A moment bootstrap for the extended Hubbard model on the square lattice at n = 1

Spin-½ electrons move on an infinite two-dimensional lattice. The bond vectors, in the lattice basis, are (1,0), (0,1). Each site has four bonds.

  H = Σ_bonds [−t T_ij + V q_i q_j] + Σ_sites (U/2) q_i²,

with T_ij = Σ_σ (c†_iσ c_jσ + h.c.) and q_i = n_i − 1. Here t = 1, V = −0.5 and U = 8. There is n = 1 electron per site, and e is the ground-state energy per site. Which families of operators raise the lower bound on e most?

Bounds on e are rounded outwards (lower ones down, upper ones up). Gaps and percentages come from the rounded bounds.

For any operators O_a, the matrix ⟨O_a† O_b⟩ is positive semidefinite. The expectation values (moments) of a ground state averaged over the symmetries of H, particle–hole included, obey this. So the least energy of all symmetric moments that do, and that have the given density, is a lower bound, which a sum of squares certifies. Sites are named by position, so 10 is the site at (1,0). The equation of motion
  [c↑(11), H] = −[c↑(01) + c↑(10) + c↑(12) + c↑(21)] + 8(n↓(11) − ½) c↑(11) − 0.5 [q(01) + q(10) + q(12) + q(21)] c↑(11)
suggests which O to try.

Positive density matrices on single bonds, kept throughout, give e ≥ −2.2170. At that optimum the amplitudes g = ⟨c†_i↑ c_j↑⟩ around a site have Σg² = 4 × 0.424² ≈ 0.719, above Pauli's limit ⟨n↑⟩(1 − ⟨n↑⟩) = 0.500 × 0.500 ≈ 0.250. Operators are taken from windows: those of radius 0 to 2, counted in bonds, around the sites 00 01 02 10 11 hold 5, 14 and 27 sites. Taking as O every c_i and c†_i in the largest window gives −1.4680. That optimum has Σg² = 4 × 0.2134² ≈ 0.182. The site is empty, spin up, spin down or doubly occupied with probabilities 0.024, 0.476, 0.476 and 0.024, for which Cauchy–Schwarz allows 0.476(√0.024 + √0.024)² ≈ 0.046, so no state has these moments. Adding b_iσ = (2n_i,−σ − 1)c_iσ gives −0.8047. With windows of radius 0, 1 and 2 this bound is −1.0704, −0.8206 and −0.8047.

Upper bounds come from trial states. Uncorrelated sites, filled at random so as to minimize just the on-site terms, have energy 0. A Hartree–Fock state in a doubled cell (local spins up to 0.45, hardly any net spin) gives e ≤ −0.4430. Separate strips holding 7/8 of the bonds, in matrix-product states of bond dimension 120, give e ≤ −0.4459. A gap is the distance from a lower bound to −0.4459, relative to the energy 0.4459 gained over the uncorrelated sites.

Each round now tries every remaining family and keeps the best. One-site operators fill the window of radius 2, and the others that of radius 1, which has 19 bonds. Here a pair i, j is a bond; a triple i, j, k is any three connected sites; l is two bonds from i; S is the spin. Adjoints and all spin components are included. The 4-site ρ is the density matrix of the sites 00 01 10 11. Trials above a size limit were skipped. Each entry is the rise of the rounded lower bound, in percent of the distance 0.3588 from −0.8047 to the upper bound, and 0 stands for anything under 0.05.
family | new moments at first | round 1 | round 2 | round 3 | round 4 | round 5 | round 6
{n_i, n_i², S_i, c†_i c_j} | 139 | 5.5 | 0 | 0 | 0 | 0 | 0
{c_i c_i, c_i c_j} | 53 | 0 | 0 | 0 | 0 | 0 | 0
q_i c_j | 67 | 29.8 | 12.2 | 4.5 | 2.1 | kept | kept
S_i c_j | 92 | 43.5 | kept | kept | kept | kept | kept
c†_i c_j c_j | 67 | 16.7 | 1.8 | 0.2 | 0.1 | 0.2 | 0.2
S_i S_j | 51 | 7.5 | 0 | 0 | 0 | 0 | 0
{c†_i b_j, b†_i b_j} | 272 | 8.9 | 0 | 0 | 0 | 0 | 0
S_i b_j | 92 | 32.5 | 15.3 | kept | kept | kept | kept
q_i b_j | 67 | 33.0 | 14.4 | 5.0 | kept | kept | kept
q_i q_j c_k | 518 | 0 | 0 | 0 | not tried | not tried | not tried
c†_i c_l | 157 | 0 | 0 | 0 | 0.1 | 0.1 | 0.3
4-site ρ | 96 | 17.4 | 7.0 | 2.0 | 1.6 | 1.1 | kept

In the ladder each row adds to those above it. The last columns are some uncertified means at one optimum. Sums and limits use their unrounded values.
added | moments | largest matrix | seconds for this solve alone | lower bound | gap | q_i² | T_ij | q_i q_j | S_i·S_j | Σg² | its Cauchy–Schwarz limit
bonds only | 7 | 4 | <0.1 | −2.2170 | 397% | 0.235 | 1.696 | −0.235 | −0.574 | 0.719 | 0.180
c_i | 15 | 27 | <0.1 | −1.4680 | 229% | 0.048 | 0.854 | −0.048 | −0.714 | 0.182 | 0.046
b_i | 32 | 54 | <0.1 | −0.8047 | 80% | 0.135 | 0.634 | 0.077 | −0.649 | 0.100 | 0.117
S_i c_j | 124 | 92 | 0.1 | −0.6485 | 45% | 0.134 | 0.575 | 0.033 | −0.289 | 0.083 | 0.116
S_i b_j | 287 | 130 | 0.7 | −0.5937 | 33% | 0.134 | 0.560 | 0.009 | −0.280 | 0.078 | 0.116
q_i b_j | 428 | 168 | 1 | −0.5758 | 29% | 0.122 | 0.541 | −0.016 | −0.295 | 0.073 | 0.107
q_i c_j | 601 | 206 | 2 | −0.5681 | 27% | 0.119 | 0.534 | −0.022 | −0.301 | 0.071 | 0.105
4-site ρ | 673 | 206 | 3 | −0.5641 | 27% | 0.120 | 0.533 | −0.023 | −0.294 | 0.071 | 0.105
c†_i c_l | 823 | 206 | 3 | −0.5631 | 26% | 0.120 | 0.533 | −0.023 | −0.289 | 0.071 | 0.106
A spin with four neighbours has Σ_j S_i·S_j ≥ −1.5. In the row 'b_i', a site holds a spin with probability 0.865, which allows −1.298, yet the sum is −2.595. The later rows respect this to 0.01.

From the bound −0.5631 after round 6, leaving out b_i costs 0.1734; c_i costs 0.1560; S_i c_j costs 0.0677; S_i b_j costs 0.0246; q_i b_j costs 0.0073; q_i c_j costs 0.0060; 4-site ρ costs 0.0045; c†_i c_l costs 0.0010.

The gap 0.1172 of the best bound splits among the terms of H by the difference of their uncertified means:
term | coefficient per site | mean in the bound | in the best trial state | part of the gap
q_i² | 4 | 0.1202 | 0.0877 | −0.130
T_ij | −2 | 0.5333 | 0.4081 | 0.250
q_i q_j | −1 | −0.0228 | −0.0195 | −0.003

Result: −0.5631 ≤ e ≤ −0.4459, a gap of 26%.